Casimir bounds for spins 1/2 on a 13-site fragment of the kagome lattice

All 13 sites have spin s = 1/2. H = Σ J Sᵢ·Sⱼ over 18 bonds:
J = 1 on the path 4–5–…–9, 1–4, 1–5, 2–6, 2–7, 3–8, 3–9, 5–10, 6–10, 7–11, 8–11, 10–12, 11–13, 12–13
Bound E₀, the lowest of its 8192 energies, by splitting H into solvable pieces.

Bounds are rounded outwards (lower ones down, upper ones up). Gaps, the slack and its shares come from the printed numbers.

If H is a sum of pieces, E₀ is at least the sum of their lowest eigenvalues. S(A) sums the spins on the sites A, so S(A)² = Σ s(s+1) + 2Σ Sᵢ·Sⱼ. Two such spins of sizes a and b, coupled to c (written a ⊗ b → c), have S(A)·S(B) = [c(c+1) − a(a+1) − b(b+1)]/2. Images are under the 8 symmetries generated by (3 9) and (1 3)(4 9)(5 8)(6 7)(10 11)(12 13).

Minimizing each bond, E₀ ≥ −18×(1/2)×(1/2 + 1) = −13.5. That would need S₅·S(1,4,6,10) = −4×0.75 = −3, below its minimum −1.5.

A star is a site with some of its neighbours. A linear program shares the couplings among stars:
  0.5 S₅·S(1,4,6,10) ≥ −0.5×(1/2)×(2 + 1) = −0.75; likewise S₈·S(3,7,9,11)
  0.5 S₆·S(2,5,7,10) ≥ −0.5×(1/2)×(2 + 1) = −0.75; likewise S₇·S(2,6,8,11)
  0.5 S₁₀·S(5,6,12) ≥ −0.5×(1/2)×(3/2 + 1) = −0.625; likewise S₁₁·S(7,8,13)
  0.5 S₁·S(4,5) ≥ −0.5×(1/2)×(1 + 1) = −0.5; likewise S₃·S(8,9), S₄·S(1,5) and S₉·S(3,8)
  0.5 S₂·S(6,7) ≥ −0.5×(1/2)×(1 + 1) = −0.5
  0.5 S₁₂·S(10,13) ≥ −0.5×(1/2)×(1 + 1) = −0.5; likewise S₁₃·S(11,12)
Pairs in several pieces get their full J: 2×0.5 = 1 on 1–4, 1–5, 2–6, 5–6, 5–10, 6–7, 6–10, 10–12, 12–13 (and pairs equivalent by symmetry). So E₀ ≥ −2×0.75 − 2×0.75 − 2×0.625 − 4×0.5 − 0.5 − 2×0.5 = −7.75. No weights do better: ⟨Sᵢ·Sⱼ⟩ = −0.75 on 1–4, 3–9; −0.25 on 1–5, 3–8, 4–5, 6–7, 6–10, 7–11, 8–9; −0.5 on 2–6, 2–7, 5–6, 5–10, 7–8, 8–11, 10–12, 11–13, 12–13 obeys all such inequalities at this energy. But it makes S(1,4,5)² = 2.25 + 2×(−0.75 − 2×0.25) = −0.25, below its minimum 0.75.

Adding triangles:
  0.5 S(1,4,5)² ≥ 0.5×(1/2)×(3/2) = 0.375; likewise S(3,8,9)²
  0.5 S(2,6,7)² ≥ 0.5×(1/2)×(3/2) = 0.375
  0.5 S(5,6,10)² ≥ 0.5×(1/2)×(3/2) = 0.375; likewise S(7,8,11)²
  0.5 S₁₂·S(10,13) ≥ −0.5×(1/2)×(1 + 1) = −0.5; likewise S₁₃·S(11,12)
  0.5 S₁₀·S₁₂ ≥ −0.5×(1/2)×(1/2 + 1) = −0.375; likewise S₁₁·S₁₃
Pairs in several pieces get their full J: 2×0.5 = 1 on 10–12, 12–13 (and pairs equivalent by symmetry). Subtract the squares' s(s+1) terms, 7.5×0.75 = 5.625. So E₀ ≥ 2×0.375 + 0.375 + 2×0.375 − 2×0.5 − 2×0.375 − 5.625 = −5.5.

Any state's mean energy bounds E₀ from above. A collinear state with 2, 3, 5, 11, 12 down frustrates 1–4, 6–7, 6–10, 7–8, 8–9 and gives −13×0.25 + 5×0.25 = −2. In a coupled state Sᵢ acts as gᵢS(A) (projection theorem), with g = 1 at first. Joining A to B adds the energy K times the product S(A)·S(B), where K = Σ J gᵢgⱼ over the bonds between them:
  Align S(10,13) to 1: g = 1/2.
  S₅ with S₆, 1/2 ⊗ 1/2 → 0: product (0 − 0.75 − 0.75)/2 = −0.75, K = 1, energy −0.75.
  S₂ with S₇, 1/2 ⊗ 1/2 → 0: product (0 − 0.75 − 0.75)/2 = −0.75, K = 1, energy −0.75.
  S₁ with S₄, 1/2 ⊗ 1/2 → 0: product (0 − 0.75 − 0.75)/2 = −0.75, K = 1, energy −0.75.
  S(10,13) with S₁₂, 1 ⊗ 1/2 → 1/2: product (0.75 − 2 − 0.75)/2 = −1, K = 2×1×(1/2) = 1, energy −1; g scales by (2 − 1)/0.75 = 4/3 and −1/3.
  S₈ with S(10,12,13), 1/2 ⊗ 1/2 → 1: product (2 − 0.75 − 0.75)/2 = 0.25, K = 0, energy 0; g scales by 1/2 and 1/2.
  S(8,10,12,13) with S₁₁, 1 ⊗ 1/2 → 1/2: product (0.75 − 2 − 0.75)/2 = −1, K = 1×(1/2) + 1×(1/3) = 5/6, energy −5/6.
  S₃ with S₉, 1/2 ⊗ 1/2 → 0: product (0 − 0.75 − 0.75)/2 = −0.75, K = 1, energy −0.75.
So E₀ ≤ −4×0.75 − 1 − 5/6 = −29/6, with S = 1/2 carried by S(8,10,11,12,13).

method | certified E₀ | relative gap to −5.0934
18 bonds | ≥ −13.5000 | 165%
+ 59 stars | ≥ −7.7500 | 52%
+ 5 triangles | ≥ −5.5000 | 8.0%
+ mixtures of S(A)², S(B)², S(A)·S(B) on pairs, ≤ 6 connected sites, stars or bicliques (0.2 s) | ≥ −5.4621 | 7.2%
SDP, ⟨O†O⟩ ≥ 0 for O linear in the spins (31 moments, <0.1 s) | ≥ −7.8751 | 55%
SDP, O quadratic (633 moments, 0.6 s) | ≥ −5.1502 | 1.1%
collinear | ≤ −2.0000 | 61%
coupled | ≤ −4.8333 | 5.1%
diagonalization (blocks ≤ 572, 0.1 s) | −5.0935 to −5.0934 | 0

Uncertified ⟨Sᵢ·Sⱼ⟩, averaged over images, in the ground state (coupled state in brackets): −0.750 (−0.750) on 1–4, 0.000 (0.000) on 1–5, −0.325 (−0.375) on 2–6, −0.539 (−0.375) on 5–6, −0.139 (−0.250) on 5–10, −0.033 (0.000) on 6–7, −0.014 (0.000) on 6–10, −0.614 (−0.417) on 10–12, −0.297 (−0.500) on 12–13. The last split's slack, −5.0934 + 5.5 = 0.4066, divides among its pieces by how far their means in that state (from unrounded correlations) exceed their minima:
piece | mean | minimum | share with images
0.5 S₁₀·S₁₂ | −0.307 | −0.375 | 33%
0.5 S(5,6,10)² | 0.432 | 0.375 | 28%
0.5 S₁₂·S(10,13) | −0.456 | −0.5 | 22%
0.5 S(2,6,7)² | 0.443 | 0.375 | 17%
0.5 S(1,4,5)² | 0.375 | 0.375 | 0%

Diagonalization finds S = 1/2 for the ground state. It puts other total spins, led by 3/2, above −4.6313, so at least 0.4621 higher.